The dipole moment μ_y of cysteine from density matrices under an energy cap

Cysteine, C₃H₇NO₂S, has the SMILES NC(CS)C(=O)O, whose order numbers its heavy atoms. The conformer taken has these (x, y, z) in Å: N1 (−0.14, −1.42, 0.27), C2 (0.35, −0.06, 0.04), C3 (−0.23, 0.90, 1.08), S4 (0.32, 0.52, 2.73), C5 (0.13, 0.50, −1.37), O6 (0.05, 1.68, −1.65), O7 (0.05, −0.48, −2.31), H on N1 (0.36, −2.08, −0.33), H on N1 (−1.12, −1.48, −0.01), H on C2 (1.44, −0.08, 0.18), H on C3 (−1.32, 0.88, 1.02), H on C3 (0.09, 1.92, 0.86), H on S4 (0.04, −0.79, 2.66), H on O7 (−0.05, −0.02, −3.17). Ĥ is the Coulomb Hamiltonian of 8 electrons (56 more are frozen) in 8 orbitals: 29a² 30a² 31a² 32a² of Hartree–Fock (RHF) in cc-pVDZ, and the lowest 4 of the 14 virtual combinations closest to the STO-3G space. Its rounded integrals define a finite-basis problem, not the continuum one. Energies are in mEh, with totals counted from E(RHF) = −719.424 Eh. The Fock levels are 29a −484 (54% on O6), 30a −448 (62% on S4), 31a −413 (58% on N1), 32a −350 (92% on S4), 33a 237 (60% on C5), 34a 385 (47% on S4), 35a 455 (41% on H) and 36a 486 (41% on H). Percentages are uncertified weights of orbitals on atoms (all H together) and, below, of vectors in excitations i → a of the RHF determinant (only the largest are listed).

ψ is the lowest of 1764 ¹A states (in C₁), and A is the dipole moment μ_y, Σqy over all charges q, about the centre of nuclear charge (in D). Operators are projected on these states. Enclose ⟨A⟩ in ψ by semidefinite programs over the 1108 elements of the one- and two-electron density matrices, given the electron number N, the spin S and an upper bound U on the energy. Bounds are rounded outwards. Widths are taken from the printed bounds; other table entries, intermediate steps and diagnostics use unrounded values.

The one-electron matrix of A has the rounded eigenvalues −5.11, −2.95, −1.59, −1.34, −0.58, 1.1, 2.6, 5.51, and the frozen electrons add 1.16. Filling the unrounded ones from either end with 4 pairs gives A₋ = −20.9 ≤ A ≤ A₊ = 18.5. Shell by shell, RHF gives 1.159 (frozen electrons) − 2×2.657 (29a) − 2×1.306 (30a) + 2×3.564 (31a) − 2×1.331 (32a) ≈ −2.30. Every state has ⟨O†O⟩ ≥ 0 for O ~ aa (D), a†a† (Q) and a†a (G), and ⟨O†O + OO†⟩ ≥ 0 for aaa (T1). For O ~ a†a that keep its spin and spatial symmetry, the eigenstate ψ also obeys 28 Brillouin equations ⟨[Ĥ, O]⟩ = 0 (B) and, being the lowest, stability, ⟨[O†, [Ĥ, O]]⟩ ≥ 0 (St). So ⟨A⟩ lies between the extremes of A over all density matrices that pass these tests and have ⟨Ĥ⟩ ≤ U; no gap is needed. With U = −11.07, from full CI, verified dual solutions give these intervals, whose widths are in units of 0.111, the distance from RHF's −2.301 to the uncertified true −2.190:
conditions | largest block | seconds | energy ≥ | ⟨A⟩ | width
D and occupations ≤ 2 | 36 | 1.6 | −2333 | [−20.5, 15.1] | 320
DQ | 36 | 1.9 | −190 | [−4.7, 2.7] | 67
DQG | 64 | 4.3 | −11.69 | [−2.48, −1.89] | 5.3
DQG + B | 64 | 4.2 | −11.69 | [−2.231, −2.144] | 0.78
DQG + T1 | 168 | 12 | −11.25 | [−2.35, −2.03] | 2.9
DQG + T1 + B | 168 | 12 | −11.25 | [−2.212, −2.166] | 0.41

B removes 85% of the DQG width. It cannot raise the energy bound, since the relaxed set is closed under orbital rotations. T1 takes the distance from that bound to U from 0.62 to 0.18, for which a square-root law predicts a width of 0.59×√(0.18/0.62) ≈ 0.32; it is 0.32. Keeping occupations between 0 and 2, DQG + B gives [−2.26, −2.10] without D, [−2.28, −2.12] without Q and [−4.2, 2.4] without G.

On states of this N and S, with the squares O†O sorted by O's spin, the DQG certificates read, with rounded multipliers, A + 2.48 ⪰ 0.236(U − Ĥ) + squares, whose mean in ψ includes 53% from singlet G, 28% from triplet G and 7.6% from singlet D; and −1.89 − A ⪰ 0.237(U − Ĥ) + squares, whose mean in ψ includes 55% from singlet G, 27% from triplet G and 7.3% from singlet D. DQG's extreme one-electron density matrices (uncertified) differ most in:
element | of A | at the minimum | in ψ | at the maximum
29a–33a | 2.33 | −0.017 | 0.017 | 0.052
30a–34a | 1.48 | −0.023 | −0.001 | 0.020
30a–35a | 1.33 | −0.008 | 0.007 | 0.025
31a–35a | 0.36 | −0.008 | −0.001 | 0.003
The minimum has |⟨[Ĥ, O]⟩| = 39 for the rotation of 29a into 33a, and a violated doublet T1 condition, led by a(29a) a(29a) a(34a). The maximum has |⟨[Ĥ, O]⟩| = 39 for the rotation of 29a into 33a, and a violated doublet T1 condition, led by a(29a) a(29a) a(34a).

Looser caps give these intervals, beside the extremes over genuine states under the same cap:
cap U | all ¹A states (uncertified) | DQG | DQG + B | DQG + B + St
none | – | [−20.9, 18.5] | [−16.0, 15.2] | [−10.7, 7.3]
0 (RHF) | [−3.4, −1.0] | [−3.5, −0.9] | [−2.44, −1.96] | [−2.44, −1.96]
−11.0 (CISD) | [−2.29, −2.09] | [−2.50, −1.88] | [−2.234, −2.141] | [−2.234, −2.141]
−11.07 (full CI) | [−2.223, −2.156] | [−2.48, −1.89] | [−2.231, −2.144] | [−2.231, −2.144]

Under the RHF and CISD caps, DQG + B gives a narrower interval than perfect knowledge of which density matrices belong to states would. With no cap, B and St leave 46% of DQG's interval, and B alone 79%. The RHF value, −2.3014, is first excluded by DQG + B, and DQG + T1 + B proves that correlation in this space raises ⟨A⟩ by 0.089 to 0.136 D. ⟨A⟩ is negative, as DQG is the first to prove.